Bound states of a network with nine attractive vertices and three leads

The wires are AB, HM, JM, KL of length 1; AF, IJ, JK, KN of length 2; AC, BE, CD, CF, FG, GH, GI, LN of length 3. Half-infinite leads start at E, M and N. A continuous ψ has the energy ∫ψ′² + Σαψ(vertex)², with α = −2 at B, D, E, F, G, H, I, K and L; α = 0 at A, C, J, M and N. Count the levels λ = −κ² below the continuum, and bound them.

Bounds on λ and κ are rounded outwards (lower ones down, upper ones up), and for the supersolution κ coth κℓ is rounded down and κ/sinh κℓ up. Percentages and factors come from the printed bounds, and are rounded up.

For given vertex values, named after the vertices, the least energy is approached with ψ linear on the wires and nearly constant on the leads:

11A²/6 − 2B²/3 + C² − 5D²/3 − 5E²/3 − 5F²/6 − G² − 2H²/3 − 7I²/6 + 2J² − 2L²/3 + 2M² + 5N²/6 − 2AB − 2AC/3 − AF − 2BE/3 − 2CD/3 − 2CF/3 − 2FG/3 − 2GH/3 − 2GI/3 − 2HM − IJ − JK − 2JM − 2KL − KN − 2LN/3
= −(5/3)(D + C/5)² − (5/3)(E + B/5)² − (3/5)(B + 5A/3)² + (7/2)(A − 2C/21 − F/7)² + (326/315)(C − 60F/163)² − (511/489)(F + 163G/511)² − (1370/1533)(G + 511H/1370 + 511I/1370)² − (743/1370)(H − 511I/2229 + 1370M/743)² − (13559/13374)(I + 6687J/13559 + 438M/1937)² + (7546/1937)(M − 859J/3773)² + (15429/7546)(J − 3773K/15429)² − (3773/30858)(K + 30858L/3773 + 15429N/3773)² + (85028/11319)(L + N/2)² + N².

With eight negative squares, there are exactly eight negative levels.

Cutting every wire at its midpoint lowers all levels, and forcing ψ = 0 at a vertex's neighbours raises the lowest. Either way, each attractive vertex is left at the centre of a star, whose κ solves one equation.

vertex | cut star | pinned star
B, H, L | κ[tanh(κ/2) + tanh(3κ/2)] = 2, κ ≤ 1.304 | κ[coth(κ) + coth(3κ)] = 2, κ ≥ 0.787
D | κ[tanh(3κ/2)] = 2, κ ≤ 2.01 | κ[coth(3κ)] = 2, κ ≥ 1.99
E | κ[1 + tanh(3κ/2)] = 2, κ ≤ 1.044 | κ[1 + coth(3κ)] = 2, κ ≥ 0.997
F | κ[tanh(κ) + 2 tanh(3κ/2)] = 2, κ ≤ 0.839 | κ[coth(2κ) + 2 coth(3κ)] = 2, κ ≥ 0.605
G | κ[3 tanh(3κ/2)] = 2, κ ≤ 0.8 | κ[3 coth(3κ)] = 2, κ ≥ 0.638
I | κ[tanh(κ) + tanh(3κ/2)] = 2, κ ≤ 1.142 | κ[coth(2κ) + coth(3κ)] = 2, κ ≥ 0.977
K | κ[tanh(κ/2) + 2 tanh(κ)] = 2, κ ≤ 1.005 | unbound: Σ1/ℓ = 2 ≥ 2

So −4.05 ≤ λ₁ ≤ −3.96.

For given vertex values, the least energy plus κ²∫ψ² is a quadratic form. Its matrix Q has the diagonal α + κ×(leads) + Σκ coth κℓ and the off-diagonals −κ/sinh κℓ. At κ = 2.01, (κ coth κℓ, κ/sinh κℓ) is (2.083, 0.549) for ℓ = 1; (2.011, 0.073) for ℓ = 2; (2.010, 0.010) for ℓ = 3. Rounded down and applied to (1, 1, 1, 20, 1, 1, 1, 1, 1, 1, 1, 1, 1, 1), Q gives

A: 6.104×1 − 0.549×1 − 0.010×1 − 0.073×1 = 5.472
B: 2.093×1 − 0.549×1 − 0.010×1 = 1.534
C: 6.030×1 − 0.010×(1 + 20 + 1) = 5.81
D: 0.010×20 − 0.010×1 = 0.19
E: 2.020×1 − 0.010×1 = 2.01
F: 4.031×1 − 0.073×1 − 0.010×(1 + 1) = 3.938
G: 4.030×1 − 0.010×(1 + 1 + 1) = 4
H: 2.093×1 − 0.010×1 − 0.549×1 = 1.534
I: 2.021×1 − 0.010×1 − 0.073×1 = 1.938
J: 6.105×1 − 0.073×(1 + 1) − 0.549×1 = 5.41
K: 4.105×1 − 0.073×(1 + 1) − 0.549×1 = 3.41
L: 2.093×1 − 0.549×1 − 0.010×1 = 1.534
M: 6.176×1 − 0.549×(1 + 1) = 5.078
N: 6.031×1 − 0.073×1 − 0.010×1 = 5.948

Such a positive vector with no negative row (a supersolution) makes Q positive semidefinite, so λ₁ ≥ −4.0401. In general Q has one negative pivot for each level below −κ². Take the pivots from A to N.

At κ = 2 they are 6.08, 2.02, 6.00, 8.2×10⁻⁶, 2.00, 4.00, 4.00, 2.07, 2.00, 6.07, 4.08, 2.00, 5.95, 6.00, and at 1.999 the negative one is D's −0.00099, so −4.0000 ≤ λ₁ ≤ −3.9960.
At κ = 1.085 they are 3.57, 0.261, 3.26, −0.914, 0.146, 1.25, 1.26, 0.447, 0.196, 3.27, 1.57, 0.017, 2.00, 0.453, and at 1.084 the negative ones are D's −0.91 and N's −0.086, so −1.1773 ≤ λ₂ ≤ −1.1750.
At κ = 1.028 they are 3.42, 0.154, 3.09, −0.971, 0.0026, 0.434, 1.08, 0.354, 0.086, 2.62, 1.43, −0.136, 1.38, 3.53, and at 1.027 the negative ones are D's −0.97, E's −0.00032 and L's −0.14, so −1.0568 ≤ λ₃ ≤ −1.0547.
At κ = 1 they are 3.36, 0.102, 3.01, −0.998, −0.093, 1.02, 1.01, 0.308, 0.032, 1.02, 1.31, −0.234, 0.181, 3.16, and at 0.999 the negative ones are D's −1.0, E's −0.097, L's −0.24 and M's −0.066, so −1.0000 ≤ λ₄ ≤ −0.9980.
At κ = 0.945 they are 3.22, 0.00048, 0.968, −1.06, −76.3, 0.808, 0.839, 0.218, −0.075, 4.40, 1.24, −0.371, 0.029, 3.08, and at 0.944 the negative ones are B's −0.0014, D's −1.1, I's −0.077, L's −0.37 and M's −0.0026, so −0.8931 ≤ λ₅ ≤ −0.8911.
At κ = 0.907 they are 3.13, −0.069, 2.76, −1.09, 0.028, 0.070, 0.538, 0.148, −0.160, 3.75, 1.15, −0.491, −1.66, 2.95, and at 0.906 the negative ones are B's −0.071, D's −1.1, F's −0.13, I's −0.15, L's −0.49 and M's −1.5, so −0.8227 ≤ λ₆ ≤ −0.8208.
At κ = 0.678 they are 2.62, −0.477, 2.10, −1.31, −0.552, 0.149, −0.114, 0.137, −0.837, 2.86, 0.649, −1.48, 0.065, 2.27, and at 0.677 the negative ones are B's −0.48, D's −1.3, E's −0.55, G's −0.12, I's −0.87, L's −1.5 and M's −0.34, so −0.4597 ≤ λ₇ ≤ −0.4583.
At κ = 0.513 they are 2.31, −0.748, 1.68, −1.47, −0.854, −0.280, −0.122, 0.086, −2.56, 2.48, 0.343, −3.02, 0.0083, 1.82, and at 0.512 the negative ones are B's −0.75, D's −1.5, E's −0.86, F's −0.28, G's −0.13, I's −2.8, L's −3.0 and M's −0.18, so −0.2632 ≤ λ₈ ≤ −0.2621.

Against those upper bounds, κ² of the deepest cut stars overstates the binding energies by at most 1.2%, 45%, 62%, 71%, 47%, 33%, a factor of 2.3 and a factor of 2.7, and the supersolution, with κ set just above the numerical ground state's, overstates the first by at most 1.2%.